Local energies of the spin-½ XX branched chain

Each cell n ∈ ℤ has spins aₙ, bₙ and cₙ of length ½ (ħ = 1), and

H = Σₙ [aˣₙcˣₙ + aʸₙcʸₙ + cˣₙaˣₙ₊₁ + cʸₙaʸₙ₊₁ + aˣₙbˣₙ + aʸₙbʸₙ].

Bound the ground-state energy per cell, e, by Barta's inequality with Jastrow functions.

Bounds are rounded outwards (lower ones down, upper ones and ⟨H⟩ up), but a fraction's decimal after ≈ is rounded to the nearest. Gaps come from the printed bounds.

Turning every aₙ by π about z leaves no positive off-diagonal element. The ground state is then nonnegative, so for any ψ > 0, e is an average of the local energy Hψ/ψ per cell over configurations, and at least its minimum. A pattern lists the sites in the order a₁, b₁, c₁, a₂, … and repeats.

For ψ = 1 the local energy is 0 on ↑↑↑, −1 on ↑↑↓, −0.5 on ↑↓↑, −1.5 on ↑↓↓ and −1.25 on ↑↑↓↑↓↓, and a search of all patterns finds nothing lower than −1.5.

For ψ = Πₙ u^(2 aᶻₙbᶻₙ) v^(2 bᶻₙcᶻₙ) w^(2 cᶻₙaᶻₙ₊₁), lowering aᶻₙ and raising cᶻₙ multiplies ψ by u^(−2bᶻₙ) v^(2bᶻₙ) w^(−2cᶻₙ₋₁ + 2aᶻₙ₊₁); lowering cᶻₙ and raising aᶻₙ₊₁, by u^(2bᶻₙ₊₁) v^(−2bᶻₙ); lowering aᶻₙ and raising bᶻₙ, by v^(2cᶻₙ) w^(−2cᶻₙ₋₁) (with the values before the move).

pattern | local energy | at u = 15/16, v = 7/6, w = 11/13
↑↑↑ | 0 | 0.0000
↑↑↓ | −0.5(u⁻¹v + u⁻¹vw²) | −1.0677
↑↓↑ | −0.5vw⁻¹ | −0.6894
↑↓↓ | −0.5(v⁻¹w + uv⁻¹ + uv⁻¹w²) | −1.0521
↑↓↑↓↑↓ | −0.5(vw + uv) | −1.0405
↑↓↓↓↑↑ | −0.5(v⁻¹w⁻¹ + uv⁻¹w⁻²) | −1.0677

Each piece of the local energy depends on at most five consecutive spins, so a configuration is a path through overlapping words, and the lowest is a cycle. The table shows a few, including the lowest from a search of them all, the pattern ↑↑↓, so e ≥ −1624/1521 ≈ −1.0677.

For ψ = Πₙ u^(2 aᶻₙbᶻₙ) v^(2 (aᶻₙcᶻₙ + cᶻₙaᶻₙ₊₁)) w^(2 (aᶻₙaᶻₙ₊₁ + bᶻₙcᶻₙ + cᶻₙbᶻₙ₊₁)) t^(2 cᶻₙcᶻₙ₊₁), lowering aᶻₙ and raising cᶻₙ multiplies ψ by u^(−2bᶻₙ) v^(−2cᶻₙ₋₁ + 2aᶻₙ₊₁) w^(−2aᶻₙ₋₁ + 2bᶻₙ − 2aᶻₙ₊₁ + 2bᶻₙ₊₁) t^(2cᶻₙ₋₁ + 2cᶻₙ₊₁); lowering cᶻₙ and raising aᶻₙ₊₁, by u^(2bᶻₙ₊₁) v^(−2aᶻₙ + 2cᶻₙ₊₁) w^(2aᶻₙ − 2bᶻₙ − 2bᶻₙ₊₁ + 2aᶻₙ₊₂) t^(−2cᶻₙ₋₁ − 2cᶻₙ₊₁); lowering aᶻₙ and raising bᶻₙ, by v^(−2cᶻₙ₋₁ − 2cᶻₙ) w^(−2aᶻₙ₋₁ + 2cᶻₙ₋₁ + 2cᶻₙ − 2aᶻₙ₊₁).

pattern | local energy | at u = 18/25, v = 7/9, w = 20/21, t = 24/25
↑↑↑ | 0 | 0.0000
↑↑↓ | −u⁻¹v²t⁻² | −0.9117
↑↓↑ | −0.5v⁻² | −0.8265
↑↓↓ | −0.5v²w⁻⁴ − uv²w⁻⁴t⁻² | −0.9421
↑↑↑↓↓↓ | −0.5u⁻¹v⁻²w²t² | −0.9596
↑↑↓↑↓↓ | −0.5(u⁻¹v²w⁻²t⁻² + uv²w⁻²t⁻²) − 0.25v²w⁻⁴ | −0.9469
↑↑↓↓↑↓ | −0.5u⁻¹w⁴t⁻² − 0.25v⁻²w⁴ | −0.9599
↑↑↓↑↓↓↑↑↓↓↑↓ | −0.25(u⁻¹w²t⁻² + u⁻¹v²t⁻² + uv²w⁻²t⁻²) − 0.125(v⁻²w⁴ + v²w⁻⁴) | −0.96182

With words of nine spins, the search finds no cycle below the pattern ↑↑↓↑↓↓↑↑↓↓↑↓, so e ≥ −0.9619.

A matrix-product state of bond dimension 32 gives e ≤ −0.912. Each row below optimizes one factor for every product of z components of its type and of even degree. Distances count places in the order above. The factors printed above were simplified, so a row of the same type can do better. A gap is the distance to −0.912 as a fraction of |e| ≈ 0.912.

products | factors | e ≥ | gap | some lowest patterns | ⟨H⟩ in ψ | time
pairs, distance ≤ 1 | 3 | −1.062 | 16% | ↑↑↓, ↑↓↓, ↓↑↑ | −0.781 | 0.01 s
pairs, distance ≤ 2 | 6 | −1.008 | 11% | ↑↓↓, ↓↑↑, ↑↑↑↓↓↓ | −0.864 | 0.02 s
pairs, distance ≤ 3 | 9 | −0.958 | 5.0% | ↑↑↑↓↓↓, ↑↑↓↑↓↓, ↑↑↓↓↓↑ | −0.875 | 0.04 s
pairs, distance ≤ 4 | 12 | −0.950 | 4.2% | ↑↑↓↑↓↓, ↑↑↓↓↓↑, ↑↓↑↓↑↓ | −0.886 | 0.1 s
pairs, distance ≤ 5 | 15 | −0.940 | 3.1% | ↑↑↓↓↑↓↓↓↑↑↓↑ | −0.890 | 0.5 s
degree ≤ 4, distance ≤ 3 | 12 | −0.958 | 5.0% | ↑↑↑↓↓↓, ↑↑↓↓↓↑, ↑↓↓↓↑↑ | −0.847 | 0.1 s
degree ≤ 4, distance ≤ 4 | 24 | −0.949 | 4.1% | ↑↑↑↓↓↓, ↑↑↓↓↓↑, ↑↑↓↑↓↓↑↑↓↓↑↓ | −0.879 | 0.8 s

So local energies and that state give −0.940 ≤ e ≤ −0.912. The lower bound comes from the optimized factors of the row “pairs, distance ≤ 5”, by a separate certificate that is not printed. For comparison, locally translation-invariant density matrices on nine spins give e ≥ −0.926 (1 s), a gap of 0.014, which is 2.0 times narrower than the 0.028 of local energies. Altogether, with those density matrices, −0.926 ≤ e ≤ −0.912.